Ground state of 18 particles with the Riesz repulsion 1/r² in a 3D harmonic trap

18 identical classical particles move in 3 dimensions, each with the energy U = ρ²/2 at distance ρ from the centre. Each of the 153 pairs adds v = 1/r², with r the straight-line distance. Enclose the lowest energy E₀ over all configurations.

Bounds, including the cost of any other n, are rounded outwards (lower ones down, upper ones up). Gaps come from the printed bounds.

The tangent in r² at r = 2.45 gives v ≥ 0.33319 − 0.027755r² (rounded outwards). As Σ_pairs r² ≤ 18 Σρ², each particle is left with U − 0.49959ρ² ≥ 0, and E₀ ≥ 50.97.

The best of 600 numerical descents (point group D5h), with its particles grouped by ρ, and with distances and energies from the unrounded positions:
particles | ρ | nearest r | ΣU | Σv within
1 | 0 | 1.886 | 0 | 0
17 | 1.89 | 1.6 to 1.66 | 30.31 | 25.54
Pairs between rows add 4.77. The total, verified and rounded up, gives E₀ ≤ 60.62.

Let K(x, x′) = Σ_m K_m(ρ, ρ′) P_m(cos γ), with Legendre polynomials of the angle γ at the centre. If each K_m is a positive semidefinite form in a few functions of ρ, then Σ_ij K, with i = j included, is a sum of squares. Subtracting it and sharing the one-body terms among the pairs gives E₀ ≥ 153 min [v − 2K(x, x′) + W(x) + W(x′)] with W = [U − K(x, x)]/17. With functions adapted to the trial configuration above, a semidefinite program picks K at sampled positions, and the minimum is then bounded rigorously on small cells, and far out by the growth of U. Its dual, the relaxed optimum, is a pair distribution that no configuration need have. The table gives its (uncertified) particle count and mean ρ in zones cut midway between the rows above. Gaps are relative to 18a|v′(a)| = 14.1, with a = 1.60 the median nearest distance.
functions for m = 0, 1, … | relaxed optimum | lower bound | gap | seconds
3 1 1 | 0.99 at 0.32, 17.01 at 1.72 | 54.28 | 45% | 5.5
4 2 1 1 1 | 0.15 at 0.73, 17.85 at 1.74 | 58.18 | 17% | 4.4
4 3 2 2 1 1 1 | 1.19 at 0.18, 16.81 at 1.88 | 60.25 | 2.6% | 6.7
5 4 3 3 2 2 1 1 1 | 1.01 at 0.02, 16.99 at 1.89 | 60.46 | 1.1% | 5.9
6 4 4 3 3 2 2 2 1 1 1 0 1 | 1.01 at 0.02, 16.99 at 1.89 | 60.49 | 0.92% | 6.3

A harmonic costs nothing on a thin shell where its own sum vanishes. On the trial's largest row, the unrounded angles give Σ_ij P_m(cos γ) = 0, 0.01, 0, 0.08, 1.78, 3.48, 64.98, 33.23, 0.01, 14.62, 3.97, 5.64 for m = 1 to 12. Of the best kernel's gap of 0.13 (with shares from unrounded values), 51% is the trial's Σ_ij K, led by m = 5 (30%), m = 6 (13%), m = 4 (3%) and m = 10 (3%). Passing from sampled positions to whole cells loses 4%, and the rest is pairs above the minimum.

The number n of particles with ρ < 0.9375 is 1 in the trial and 1.01 in the best kernel's relaxed optimum. Once n is fixed, pairs with two, one or no particles there can have separate minima. For n = 1 a new kernel gives 17 × 0.395 + 136 × 0.39543 ≥ 60.49. One more kernel is made for n = 0 and one for n = 2 to 18 together (29 s in all), and each n takes the best bound from any kernel, the earlier ones included:
n | E, at least
0 | 60.83
1 | 60.49
2 | 60.63
3 | 60.84
4 to 18 | 61.04
Every ground state thus has n = 1, and any other n costs at least 0.01 more. In all, 60.49 ≤ E₀ ≤ 60.62, a gap of 0.92% against the tangent's 68%.